Electrons at fillings 1/5, 2/5 and 5/7 of the lowest Landau level, in a square quantum well

Spin-polarized electrons on the infinite plane are confined to the lowest Landau level, with ν particles per flux quantum. Lengths are in magnetic lengths ℓ, and energies in e²/ℓ. The heights z and z′ are averaged over the lowest subband of a well of width 3, with density ∝ sin²(πz/3). The pair potential is v(r) = ⟨1/√(r² + (z − z′)²)⟩, with transform v̂(k) = (2π/k)⟨exp(−k|z − z′|)⟩. We bound ε, the least interaction energy per particle less the uniform mean field, in this projected model.

Bounds are rounded outwards: lower ones and their terms down, and upper ones (the trial states' energies) up. Gaps and percentages come from the printed numbers.

The guiding centres Rⱼ have a structure factor s = ⟨|Σⱼ exp(ik·Rⱼ)|²⟩/N ≥ 0, averaged over angles and without the mean density's peak. Write x = k² and [f] = ∫s f exp(−x/2) dx. A particle has on average aₘ = 2ν − 2(−1)ᵐ + [Lₘ] ≥ 0 partners of relative angular momentum m, with Laguerre's Lₘ(x). The statistics make aₘ = 0 for even m. Pairs of holes can't be negative in number either, so aₘ ≥ 8 − 4/ν for odd m. With U = v̂/(4π), ε = ε₀ + [U]/2, where ε₀ = −½∫U exp(−x/2) dx = −0.43035, rounded down. Since s ≥ 0, any W ≤ U has [W] ≤ [U]. A certificate is a W whose moment the constraints bound from below. Interval arithmetic proves each inequality for all x > 0.

Those are the pair constraints. For three-fermion operators O, ⟨O†O + OO†⟩ ≥ 0 gives matrix conditions on the same unknowns. T2 is for a pair with odd m and a hole with angular momentum j about it, up to some m + j. Its diagonal is aₘ/4 + [ψ] ≥ 1, where ψ = 2(i!/(i + l)!) xˡ Lᵢ⁽ˡ⁾(x)² exp(−x/2), i = min(m, j) and l = |m − j|. T1 is for three particles, up to some total angular momentum, and starts with 3a₁ + a₃ ≥ 16 − 16/(3ν).

ν = 1/5.
W = 0.286L₀ + 0.084L₁ + 0.026L₂ + 0.008L₃ = 0.404 − 0.16x + 0.05x²/2 − 0.008x³/6 ≤ U

x | 0.5 | 1 | 1.8 | 4 | 7.6 | 10 | 15
U | 0.4779 | 0.2943 | 0.1894 | 0.0994 | 0.0571 | 0.0446 | 0.0307
W | 0.3301 | 0.2677 | 0.1892 | 0.0787 | 0.0467 | −0.0293 | −0.8710

So [W] = 0.44 − 0.808ν + 0.084a₁ + 0.008a₃, and ε ≥ −0.43035 + 0.13920 = −0.29115.

ν = 2/5.
W = 0.243L₀ + 0.057L₁ + 0.015L₂ + 0.004L₃ = 0.319 − 0.099x + 0.027x²/2 − 0.004x³/6 ≤ U

x | 0.5 | 1 | 2 | 2.8 | 4 | 7.2 | 10 | 15
U | 0.4779 | 0.2943 | 0.1745 | 0.1335 | 0.0994 | 0.0599 | 0.0446 | 0.0307
W | 0.2728 | 0.2328 | 0.1697 | 0.1330 | 0.0963 | 0.0572 | 0.0123 | −0.3785

So [W] ≥ 0.14946 + 0.045a₁ + 0.004(3a₁ + a₃ − 8/3), and ε ≥ −0.43035 + 0.07473 = −0.35562.

ν = 5/7.
W = 0.2757L₀ + 0.0754L₁ + 0.0244L₂ + 0.0076L₃ + 0.0018L₄ + 0.0003L₅ = 0.3852 − 0.1557x + 0.061x²/2 − 0.0178x³/6 + 0.0033x⁴/24 − 0.0003x⁵/120 ≤ U

x | 0.5 | 1 | 2.2 | 4 | 7.8 | 10 | 15 | 20.1
U | 0.4779 | 0.2943 | 0.1619 | 0.0994 | 0.0558 | 0.0446 | 0.0307 | 0.0234
W | 0.3146 | 0.2572 | 0.1618 | 0.0932 | 0.0553 | 0.0365 | −0.0378 | −0.2719

So [W] ≥ 0.08683 + 0.0754(a₁ − 12/5) + 0.0076(a₃ − 12/5) + 0.0003(a₅ − 12/5), and ε ≥ −0.43035 + 0.04341 = −0.38694.

Upper bounds come from Hartree–Fock states. Uniform occupation gives νε₀, and each density wave adds its direct energy less its exchange.

State | ν = 1/5 | ν = 2/5 | ν = 5/7
uniform occupation | −0.0860 | −0.1721 | −0.3073
stripes | −0.2353 (period 5.2) | −0.3019 (period 4.3) | −0.3656 (period 4.6)
triangular Wigner crystal | −0.2688 | −0.3195 | −0.3769 (of holes)
triangular crystal of 2-particle bubbles | −0.2043 | −0.3030 | −0.3612 (of holes)

Optimized lower bounds follow, first from the pair constraints up to a given m, and last with one group of them left out.

Constraints | ν = 1/5 | ν = 2/5 | ν = 5/7 | Time
s ≥ 0 alone | −0.4304 | −0.4304 | −0.4304 | –
m ≤ 1 | −0.3134 | −0.3610 | −0.3923 | 0.04 s
m ≤ 3 | −0.2900 | −0.3580 | −0.3872 | 0.05 s
m ≤ 5 | −0.2841 | −0.3566 | −0.3869 | 0.05 s
m ≤ 7 | −0.2831 | −0.3566 | −0.3867 | 0.06 s
m ≤ 11 | −0.2831 | −0.3559 | −0.3866 | 0.08 s
m ≤ 15 | −0.2830 | −0.3559 | −0.3866 | 0.1 s
m ≤ 19 | −0.2828 | −0.3559 | −0.3866 | 0.1 s
pairs and T1 to 15 | −0.2828 | −0.3542 | −0.3866 | 0.2 s
pairs and T2 to 4 | −0.2828 | −0.3559 | −0.3866 | 0.1 s
pairs and T2 to 10 | −0.2825 | −0.3489 | −0.3851 | 0.5 s
pairs and T1 to 15 and T2 to 16 | −0.2815 | −0.3477 | −0.3843 | 1.1 s
m ≤ 19 without the statistics' zeros | −0.2829 | −0.3578 | −0.3868 | –
m ≤ 19 without aₘ ≥ 0 | −0.3462 | −0.3673 | −0.3866 | –
m ≤ 19 without hole pairs | – | – | −0.4003 | –

With gaps relative to the best trial state's gain over uniform occupation:
At ν = 1/5, −0.2815 ≤ ε ≤ −0.2688 (6.9%); T1 and T2 close 9.3% of the gap that pairs leave.
At ν = 2/5, −0.3477 ≤ ε ≤ −0.3195 (19%); T1 and T2 close 23% of the gap that pairs leave.
At ν = 5/7, −0.3843 ≤ ε ≤ −0.3769 (11%); T1 and T2 close 24% of the gap that pairs leave.

The first amplitudes at the relaxations' optima are uncertified, and 0 means under 0.0005.

m | 1 | 3 | 5 | 7
pseudopotential Vₘ | 0.412 | 0.270 | 0.215 | 0.184
ν = 1/5: aₘ with pair constraints | 0 | 0 | 0 | 0.83
with T1 and T2 | 0 | 0 | 0.35 | 1.11
in the best trial state | 0.01 | 0.17 | 0.71 | 1.38
ν = 2/5: aₘ with pair constraints | 0 | 2.04 | 4.31 | 0.17
with T1 and T2 | 0.06 | 2.94 | 1.81 | 0.80
in the best trial state | 0.58 | 2.01 | 2.12 | 1.28
ν = 5/7: aₘ with pair constraints | 2.40 | 2.40 | 3.49 | 3.83
with T1 and T2 | 2.40 | 2.63 | 3.37 | 2.87
in the best trial state | 2.45 | 2.76 | 3.12 | 3.10